Entropy of a five-state model with exclusions on the square lattice

Each site of the infinite square lattice is in one of the states a, b, c, d, e. Nearest neighbours may not form the pairs ae, bb, cc, cd, dd, de or ee, in either order. All allowed configurations have weight 1. Bound κ = lim Z^(1/N), where Z sums these weights on a rectangle of N sites with free boundaries. The entropy per site is ln κ.

Bounds are rounded outwards (lower ones down, upper ones up), and the gaps between them come from the printed numbers.

Let λₙ and μₙ be the growth factors of Z per row on an open strip and on a cylinder, with rows of n sites. Building Z column by column instead uses a matrix S that is symmetric, because the weights are mirror symmetric. Rayleigh's principle for S, with half of a strip as trial vector, gives κ^(n−m) ≥ λₙ/λₘ for odd m < n, and tr Sⁿ gives κⁿ ≤ μₙ for even n (Calkin–Wilf).

Each growth factor is the top eigenvalue of a transfer matrix T. Rows equivalent under spatial symmetry form one class. Entry (i, j) sums the weights of all rows of class j that can follow one of class i. Rows that are forbidden, or that nothing can follow, are left out.

Strip of 1, on a, b, c, d, e: T = [1 1 1 1 0; 1 0 1 1 1; 1 1 0 0 1; 1 1 0 0 0; 0 1 1 0 0] maps (34, 30, 25, 20, 17) to (109, 96, 81, 64, 55), so 96/30 ≤ λ₁ ≤ 81/25. Numerically, λ₁ ≈ 3.2125.
Strip of 2, on aa, ab, ac, ad, bc, bd, be, ce: T = [1 2 2 2 2 2 0 0; 1 1 2 2 1 1 1 1; 1 2 1 1 1 1 1 1; 1 2 1 1 1 1 0 0; 1 1 1 1 1 1 1 1; 1 1 1 1 1 1 1 0; 0 1 1 0 1 1 1 1; 0 1 1 0 1 0 1 1] maps (39, 33, 30, 26, 26, 24, 18, 15) to (317, 267, 244, 211, 211, 196, 146, 122), so 267/33 ≤ λ₂ ≤ 196/24. Numerically, λ₂ ≈ 8.1215. Closing it changes nothing, so μ₂ = λ₂.
Cylinder of 3, on aaa, aab, aac, aad, abc, abd, bce: T = [1 3 3 3 6 6 0; 1 2 3 3 4 4 2; 1 3 2 2 4 4 2; 1 3 2 2 4 4 0; 1 2 2 2 3 3 2; 1 2 2 2 3 3 1; 0 1 1 0 2 1 2] maps (50, 41, 39, 37, 32, 31, 13) to (779, 638, 603, 577, 499, 486, 201), so 603/39 ≤ μ₃ ≤ 486/31. Numerically, μ₃ ≈ 15.579.

Each eigenvalue lies between a Rayleigh quotient and the largest ratio (Tv)ᵢ/vᵢ of a positive vector (Collatz–Wielandt), and what follows uses those enclosures unrounded, or the exact values. The table takes the best m, and gives the least gap so far in ln κ over the entropy, Δ ≈ 0.954 per site. The time at n = 5 includes finding μ₅.
n | m | κ ≥ | κ ≤ | gap/Δ | time
2 | 1 | 2.5280 | 2.8499 | 13% | <0.01 s
3 | 1 | 2.5557 | – | 11% | <0.01 s
4 | 3 | 2.5915 | 2.6288 | 1.5% | 0.01 s
5 | 3 | 2.5926 | – | 1.5% | 0.07 s
6 | 5 | 2.5943 | 2.6046 | 0.42% | 0.6 s
7 | 5 | 2.5944 | – | 0.41% | 0.6 s
8 | 7 | 2.5946 | 2.5985 | 0.16% | 18 s

Parity matters here: μ₃^(1/3) = 2.498 is below κ.

Altogether 0.9534 ≤ ln κ ≤ 0.9550. With activities exp(∓0.1) for state a, μ₈ gives κ ≤ 2.4863 and κ ≤ 2.7248. By convexity, with κ ≥ 2.5946, its share ρ of the sites obeys 0.426 ≤ ρ ≤ 0.490.